Extended Bose–Hubbard model on the kagome lattice at filling 1

Each site of the infinite kagome lattice (corner-sharing triangles) holds any number of bosons, n = b†b. A site has 4 neighbours.
H = −Σ_⟨ij⟩ K_ij + 5 Σ_⟨ij⟩ n_i n_j + Σ u_i, with K_ij = b_i†b_j + h.c. and u = 8n(n − 1).
Bound e, the lowest energy per site at mean density ⟨n⟩ = 1.

Bounds and percentage ranges are rounded outwards (lower ends down, upper ends up). Gaps and other percentages come from the printed numbers.

Anderson's bound writes H as a sum of overlapping cluster Hamiltonians h, each at least its lowest level. A chemical potential handles the density: replacing u by v = u − 14n shifts e by −14. Each h conserves N = Σ n, so small N can be diagonalized (levels at or near the minimum are rounded down, to certified floors). For the tail of large N, h is bounded by a sum of one-site floors, since ±K_ij ≤ n_i + n_j, and n_i n_j ≥ 0.
A bond has h = −K₁₂ + 5n₁n₂ + ¼(v₁ + v₂). On |1, 1⟩, |2, 0⟩ (symmetrized) it is [−2, −2; −2, −3]. For N = 0…5 the lowest levels are 0, −4.5, −4.5616, −0.232, 8.385, 21.103. For whole n the floor is 2n² − 6.5n ≥ 5n − 16.5 on each end, so h ≥ 5N − 33, which is at least −3 from N = 6 on. So e ≥ 14 + 2 × (−4.5616) ≥ 4.876.

For the star of bonds around a site, let h be 0.39u − 10.66n at the centre, plus the mean of 0.61u − 12.48n − 2K + 10n n_centre over its 4 neighbours. For N = 0…6 the lowest levels are 0, −10.79, −15.569, −15.5806, −14.849, −15.083, −15.07, and none is below −15.509 from there to N = 19. For whole n the floor is 3.12n² − 15.78n ≥ 5n − 34.26 on the centre and 1.22n² − 4.84n ≥ 5n − 19.84 on each of 4 tips, so h ≥ 5N − 113.62, which is at least −13.62 from N = 20 on. The stars add up to H with u replaced by u − 23.14n, so e ≥ 23.14 − 15.5806 ≥ 7.559.

Trial states bound e from above. The best Gutzwiller product of one-site states that was found has probabilities P(0), P(1), … ≈ 0.090, 0.821, 0.088, 0.001, <0.001, … with |⟨b⟩| = 0.67. From its unrounded amplitudes, on-site energy 1.466, neighbours' interaction 10 and hopping −1.797 give e ≤ 9.669. Products of clusters of 2 sites, holding 1/4 of the bonds, give 9.525. Those of 3 sites, holding 1/2 of the bonds, give 9.356.

In the table, a cluster's bonds first have equal weights within a class, each with its share of its ends. Then each u, n, K_ij and n_i n_j gets its own weight. The chemical potential is optimized for every entry. Sectors up to the listed N are certified one by one, on symmetric states, which hold the lowest level by Perron–Frobenius. A double star is a bond and every bond that touches it. A star's rim is the bonds among its tips. 'With all neighbours' adds every adjacent site, and all bonds among them. An asterisk means that the tail's floor is reached, so a higher N could do better. Gaps from the reweighted bounds to 9.356 are relative to T = 2.13, the size of the hopping energy in the cluster product.
clusters | sites | N ≤ | states in the largest sector | e ≥ (equal) | e ≥ (reweighted) | gap | seconds
bonds | 2 | 24 | 13 | 4.876 | 4.876 | 210% | 0.07
triangles | 3 | 10 | 14 | 7.527 | 7.527 | 86% | 0.04
stars | 5 | 23 | 1123 | 7.560 | 7.599 | 82% | 1
stars with their rims | 5 | 32 | 8277 | 8.209 | 8.604 | 35% | 6
double stars | 7 | 26 | 137480 | 8.115* | 8.463* | 42% | 200
bonds with all neighbours | 7 | 26 | 137480 | 8.320* | 8.471* | 42% | 160

Once averaged over the lattice's symmetries, a state has the same ⟨n⟩, ⟨u⟩ and ⟨K⟩ throughout each class, and reweighting exploits that. The optimum of the equally weighted stars with their rims has these uncertified averages:
part | averages | its best share of the class's u or K
α: 1 site of degree 4 | ⟨n⟩ = 1.00, ⟨u⟩ = 2.547 | 0.70
β: 4 sites of degree 2 | ⟨n⟩ = 1.00, ⟨u⟩ = 2.561 | 0.30
4 bonds α–β | ⟨K⟩ = 1.43 | 1.00
2 bonds β–β | ⟨K⟩ = 1.77 | <0.01
After reweighting, ⟨u⟩ = 2.263 on sites and ⟨K⟩ = 1.43 to 1.50 on bonds. Leaving the weights of n, of u or of the bonds unoptimized gives 8.398, 8.341 or 8.209. With all weights free, also making equivalent sites agree on every P(n) up to n = 4 adds nothing visible. At the reweighted optimum (8.604) the 5-site cluster has N = 5 (other N have weight 0.02), and P(n) ≈ 0.138, 0.727, 0.132, 0.003, <0.001, … on a site of degree 4, against 0.108, 0.786, 0.104, 0.002, <0.001, … in the cluster product. Thus 8.604 ≤ e ≤ 9.356, and the Gutzwiller bound is too high by 14% to 50% of T.

With the hopping scaled by s, using reweighted stars:
s | e ≥ | Gutzwiller e ≤ | its largest |⟨b⟩|
1/4 | 7.977 | 10.000 | 0
1/2 | 7.909 | 10.000 | 0
3/4 | 7.788 | 9.983 | 0.37
5/4 | 7.300 | 9.135 | 0.78
3/2 | 6.780 | 8.481 | 0.83
2 | 5.247 | 6.977 | 0.89
As e is concave in s, the true hopping energy at s = 1 is at least (5.247 − 9.356)/1 = −4.109.